Sturmian bounds for Li₂H₄⁹⁺ as an uneven chain

Nuclei 1–6, of charges 1, 1, 3, 3, 1, 1, are fixed on the z axis at 0, 0.8, 1.6, 2.8, 3.6 and 4.4. An electron in ℝ³, at distances r₁, …, r₆ from them, has H = −½Δ − 1/r₁ − 1/r₂ − 3/r₃ − 3/r₄ − 1/r₅ − 1/r₆ in atomic units. We enclose its ground energy E.

Bounds are rounded outwards (lower ones down, upper ones up), and the ratios Mv/v up for E's lower bound and down for its upper one. Gaps and percentages of −E come from the printed bounds.

The point group D∞h makes the sites within {1,6}, {2,5} and {3,4} equivalent. The table gives the distances Rᵢⱼ, the potential of the other charges Zⱼ, and ⟨H⟩ (rounded up) in each nucleus's own 1s orbital. Distances, overlaps and matrices are shown rounded, but used unrounded.
site | to 1 | to 2 | to 3 | to 4 | to 5 | to 6 | Σ Zⱼ/Rᵢⱼ | 1s energy
1 | 0 | 0.8 | 1.6 | 2.8 | 3.6 | 4.4 | 4.70 | −4.53
2 | 0.8 | 0 | 0.8 | 2 | 2.8 | 3.6 | 7.13 | −5.72
3 | 1.6 | 0.8 | 0 | 1.2 | 2 | 2.8 | 5.23 | −9.68
Site 3 gives E ≤ −9.68, and merging all 10 units of charge gives E ≥ −50.

In the inner product of −½Δ + k²/2, k/rᵢ = Σₙ Pᵢₙ/n, where Pᵢₙ projects on the n² Sturmians of shell n about site i (hydrogen orbitals, all with exponent k). So H ≥ −k²/2 exactly when K = Σ ZᵢPᵢₙ/n is at most k (Birman–Schwinger). Past shell N, replacing 1/n by 1/(N+1) raises K and gives a lower bound on E, while replacing it by 0 gives an upper bound. As Σₙ Pᵢₙ = 1, either leaves a finite matrix.

For N = 1, K ≤ 5 + ½Σ ZᵢPᵢ₁, and that sum's nonzero eigenvalues are those of Mᵢⱼ = S(Rᵢⱼ)Zⱼ, with the overlap S(R) = (1+kR)e^(−kR). For a positive v, the top one lies between the least and greatest (Mv)ᵢ/vᵢ (Collatz–Wielandt). At k = 6.6, S(0.8) = 0.032, S(1.2) = 0.0032 and the rest are under 0.0005. Here are M, with its columns summed over equivalent sites, and a v:
M | 1,6 | 2,5 | 3,4 | v | Mv/v
1 | 1.000 | 0.032 | 0.001 | 1 | 1.033
2 | 0.032 | 1.000 | 0.096 | 1 | 1.129
3 | <0.001 | 0.032 | 3.010 | 1 | 3.043
So K ≤ 5 + 3.043/2 ≤ 6.6, and E ≥ −21.78.
For the upper bound, K ≥ Σ ZᵢPᵢ₁. At k = 3.3, S(0.8) = 0.260, S(1.2) = 0.095, S(1.6) = 0.032, S(2) = 0.010, S(2.8) = 0.00099 and the rest are under 0.0005. Here are M, with its columns summed over equivalent sites, and a v:
M | 1,6 | 2,5 | 3,4 | v | Mv/v
1 | 1.000 | 0.260 | 0.099 | 0 | –
2 | 0.260 | 1.001 | 0.810 | 1 | 3.431
3 | 0.033 | 0.270 | 3.284 | 3 | 3.373
So K reaches 3.373 ≥ 3.3, and E ≤ −5.445.

More shells, with k tuned, give these bounds in interval arithmetic. Only functions invariant under D∞h are needed, as the ground state is positive.
N | functions | tail 10/(N+1) | lower | upper | gap/(−E) | time
1 | 3 | 5 | −21.2 | −5.6 | 154% | 30 ms
2 | 9 | 10/3 | −14.5 | −6.6 | 78% | 20 ms
3 | 18 | 5/2 | −12.1 | −7.9 | 42% | 20 ms
4 | 30 | 2 | −11.1 | −8.7 | 24% | 30 ms
6 | 63 | 10/7 | −10.43 | −9.58 | 8.4% | 30 ms
8 | 108 | 10/9 | −10.27 | −9.88 | 3.9% | 50 ms
12 | 234 | 10/13 | −10.18 | −10.05 | 1.3% | 0.1 s
16 | 408 | 10/17 | −10.148 | −10.094 | 0.53% | 0.3 s
20 | 630 | 10/21 | −10.139 | −10.109 | 0.30% | 0.7 s
From N = 12 to 20 the gap falls like N^−2.9. The upper bound passes site 3's −9.68 by N = 8. An uncertified Ritz calculation in 312 Gaussians gives −10.127.

A cut only misprices the weight beyond it. Here, uncertified, are the N = 20 trial state's weights ⟨Pᵢₙ⟩ in percent, the Gaussians' ⟨1/rᵢ⟩ = −∂E/∂Zᵢ, and the same derivative of the N = 2 lower bound.
site | n=1 | 2 | 3 | 4 | 5 | 6 | 7 | 8 | n>8 | ⟨1/rᵢ⟩ | at N=2
1 | <0.1 | 0.4 | 2.6 | 9.3 | 17.4 | 18.3 | 13.2 | 9.2 | 29.6 | 0.485 | 1.71
2 | 2.4 | 11.3 | 22.2 | 18.7 | 11.3 | 9.9 | 7.4 | 4.1 | 12.7 | 0.842 | 1.77
3 | 44.1 | 13.6 | 12.9 | 13.2 | 7.0 | 2.8 | 1.7 | 1.1 | 3.6 | 1.94 | 3.44
So ⟨−½Δ⟩ ≈ −10.13 + 2×0.485 + 2×0.842 + 6×1.94 ≈ 4.2. Cutting only some sites from 20 shells to 2 drops the lower bound from −10.14 to −11.43 for {1,6} (13% of −E), −11.20 for {3,4} (10%) and −10.88 for {2,5} (7.3%).

Taking one nucleus away, with the others fixed, releases its repulsion less the rise in E:
removed | N | new E | repulsion lost | net energy released
1 | 16 | [−9.677, −9.636] | [4.701, 4.702] | [4.198, 4.270]
2 | 16 | [−9.428, −9.379] | [7.134, 7.135] | [6.374, 6.454]
3 | 16 | [−7.287, −7.233] | [15.696, 15.697] | [12.790, 12.875]
Losing nucleus 3 provably releases most among these.